Casimir bounds for V₁₆ as a 16-site fragment of the honeycomb lattice

Sites 1, 4, 5, 8, 9, 12, 13, 16 are V⁴⁺ (s = 1/2); sites 2, 3, 6, 7, 10, 11, 14, 15 are V³⁺ (s = 1). H = Σ J Sᵢ·Sⱼ over 17 bonds (model values, cm⁻¹):
J = 60 on 3–8, 5–10, 7–12, 9–14
J = 40 on 1–5, 4–5, 4–9, 8–13, 12–13, 12–16
J = 10 on 2–3, 2–7, 6–7, 6–11, 10–11, 10–15, 14–15
Bound E₀, the lowest of its 1,679,616 energies, by splitting H into solvable pieces.

Bounds are rounded outwards (lower ones down, upper ones up). Gaps, the slack and its shares come from the printed numbers.

If H is a sum of pieces, E₀ is at least the sum of their lowest eigenvalues. S(A) sums the spins on the sites A, so S(A)² = Σ s(s+1) + 2Σ Sᵢ·Sⱼ. Two such spins of sizes a and b, coupled to c (written a ⊗ b → c), have S(A)·S(B) = [c(c+1) − a(a+1) − b(b+1)]/2. Images are under (1 16)(2 15)(3 14)(4 13)(5 12)(6 11)(7 10)(8 9).

Minimizing each bond, E₀ ≥ −6×40×(1/2)×(1/2 + 1) − 7×10×1×(1 + 1) − 4×60×(1/2)×(1 + 1) = −560. That would need S₇·S(2,6,12) = −2×2 − 1 = −5, below its minimum −3.5.

A star is a site with some of its neighbours. A linear program shares the couplings among stars:
  40 S₅·S(1,4,10) ≥ −40×(1/2)×(2 + 1) = −60; likewise S₁₂·S(7,13,16)
  10 S₇·S(2,6,12) ≥ −10×1×(5/2 + 1) = −35; likewise S₁₀·S(5,11,15)
  10 S₃·S(2,8) ≥ −10×1×(3/2 + 1) = −25; likewise S₁₄·S(9,15)
  40 S₈·S(3,13) ≥ −40×(1/2)×(3/2 + 1) = −50; likewise S₉·S(4,14)
  10 S₃·S₈ ≥ −10×(1/2)×(1 + 1) = −10; likewise S₉·S₁₄
  10 S₅·S₁₀ ≥ −10×(1/2)×(1 + 1) = −10; likewise S₇·S₁₂
  10 S₆·S₁₁ ≥ −10×1×(1 + 1) = −20
Pairs in several pieces get their full J: 40 + 2×10 = 60 on 3–8, 5–10 (and pairs equivalent by symmetry). So E₀ ≥ −2×60 − 2×35 − 2×25 − 2×50 − 2×10 − 2×10 − 20 = −400.

Any state's mean energy bounds E₀ from above. A collinear state with 3, 5, 7, 9, 11, 13, 15, 16 down satisfies every bond and gives −4×30 − 13×10 = −250. In a coupled state Sᵢ acts as gᵢS(A) (projection theorem), with g = 1 at first. Joining A to B adds the energy K times the product S(A)·S(B), where K = Σ J gᵢgⱼ over the bonds between them:
  Align S(1,10) to 3/2: g = 1/3 for s = 1/2 and 2/3 for s = 1.
  Align S(3,13) to 3/2: g = 1/3 for s = 1/2 and 2/3 for s = 1.
  Align S(4,14) to 3/2: g = 1/3 for s = 1/2 and 2/3 for s = 1.
  Align S(7,16) to 3/2: g = 1/3 for s = 1/2 and 2/3 for s = 1.
  S(1,10) with S₅, 3/2 ⊗ 1/2 → 1: product (2 − 3.75 − 0.75)/2 = −1.25, K = 40×(1/3) + 60×(2/3) = 160/3, energy −200/3; g scales by (3.75 − 1.25)/2 = 5/4 and −1/4.
  S(4,14) with S₉, 3/2 ⊗ 1/2 → 1: product (2 − 3.75 − 0.75)/2 = −1.25, K = 40×(1/3) + 60×(2/3) = 160/3, energy −200/3; g scales by (3.75 − 1.25)/2 = 5/4 and −1/4.
  S(1,5,10) with S(4,9,14), 1 ⊗ 1 → 2: product (6 − 2 − 2)/2 = 1, K = 40×(−1/4)×(5/12) = −25/6, energy −25/6; g scales by 1/2 and 1/2.
  S(1,4,5,9,10,14) with S₁₅, 2 ⊗ 1 → 1: product (2 − 6 − 2)/2 = −3, K = 2×10×(5/12) = 25/3, energy −25; g scales by (6 − 3)/2 = 3/2 and −1/2.
  S(1,4,5,9,10,14,15) with S₆, 1 ⊗ 1 → 2: product (6 − 2 − 2)/2 = 1, K = 0, energy 0; g scales by 1/2 and 1/2.
  S(1,4,5,6,9,10,14,15) with S₁₁, 2 ⊗ 1 → 1: product (2 − 6 − 2)/2 = −3, K = 10×(1/2) + 10×(5/16) = 8.125, energy −24.375; g scales by (6 − 3)/2 = 3/2 and −1/2.
  S(7,16) with S₁₂, 3/2 ⊗ 1/2 → 1: product (2 − 3.75 − 0.75)/2 = −1.25, K = 60×(2/3) + 40×(1/3) = 160/3, energy −200/3; g scales by (3.75 − 1.25)/2 = 5/4 and −1/4.
  S(3,13) with S₈, 3/2 ⊗ 1/2 → 1: product (2 − 3.75 − 0.75)/2 = −1.25, K = 60×(2/3) + 40×(1/3) = 160/3, energy −200/3; g scales by (3.75 − 1.25)/2 = 5/4 and −1/4.
  S(1,4,5,6,9,10,11,14,15) with S₂, 1 ⊗ 1 → 2: product (6 − 2 − 2)/2 = 1, K = 0, energy 0; g scales by 1/2 and 1/2.
  S(3,8,13) with S(7,12,16), 1 ⊗ 1 → 2: product (6 − 2 − 2)/2 = 1, K = 40×(−1/4)×(5/12) = −25/6, energy −25/6; g scales by 1/2 and 1/2.
  S(1,2,4,5,6,9,10,11,14,15) with S(3,7,8,12,13,16), 2 ⊗ 2 → 0: product (0 − 6 − 6)/2 = −6, K = 2×10×(5/12)×(1/2) + 10×(3/8)×(5/12) = 275/48, energy −34.375.
So E₀ ≤ −4×200/3 − 2×25/6 − 25 − 24.375 − 34.375 = −358.75, with S = 0.

method | certified E₀ | relative gap to −374.27
17 bonds | ≥ −560.00 | 50%
+ 26 stars | ≥ −400.00 | 6.9%
+ mixtures of S(A)², S(B)², S(A)·S(B) on pairs, ≤ 6 connected sites, stars or bicliques (0.3 s) | ≥ −400.00 | 6.9%
SDP, ⟨O†O⟩ ≥ 0 for O linear in the spins (64 moments, <0.1 s) | ≥ −613.94 | 64%
collinear | ≤ −250.00 | 33%
coupled | ≤ −358.75 | 4.1%
matrix-product state (44 multiplets kept, S = 0, 1 s) | ≤ −374.27 | 0

Uncertified ⟨Sᵢ·Sⱼ⟩, averaged over images, in the matrix-product state (coupled state in brackets): −0.342 (−0.417) on 1–5, −1.401 (−1.250) on 2–3, −1.193 (−1.250) on 2–7, −0.917 (−0.833) on 3–8, −0.311 (−0.104) on 4–5, −0.299 (−0.417) on 4–9, −0.815 (−0.833) on 5–10, −1.201 (−0.938) on 6–7, −1.434 (−1.500) on 6–11. The last split's slack, −374.27 + 400 = 25.73, divides among its pieces by how far their means in that state (from unrounded correlations) exceed their minima:
piece | mean | minimum | share with images
10 S₇·S(2,6,12) | −32.1 | −35 | 23%
10 S₆·S₁₁ | −14.3 | −20 | 22%
10 S₅·S₁₀ | −8.15 | −10 | 14%
10 S₃·S(2,8) | −23.2 | −25 | 14%
40 S₈·S(3,13) | −48.65 | −50 | 10%
40 S₅·S(1,4,10) | −58.74 | −60 | 10%
10 S₃·S₈ | −9.17 | −10 | 6%
Rounding makes the shares total 99%.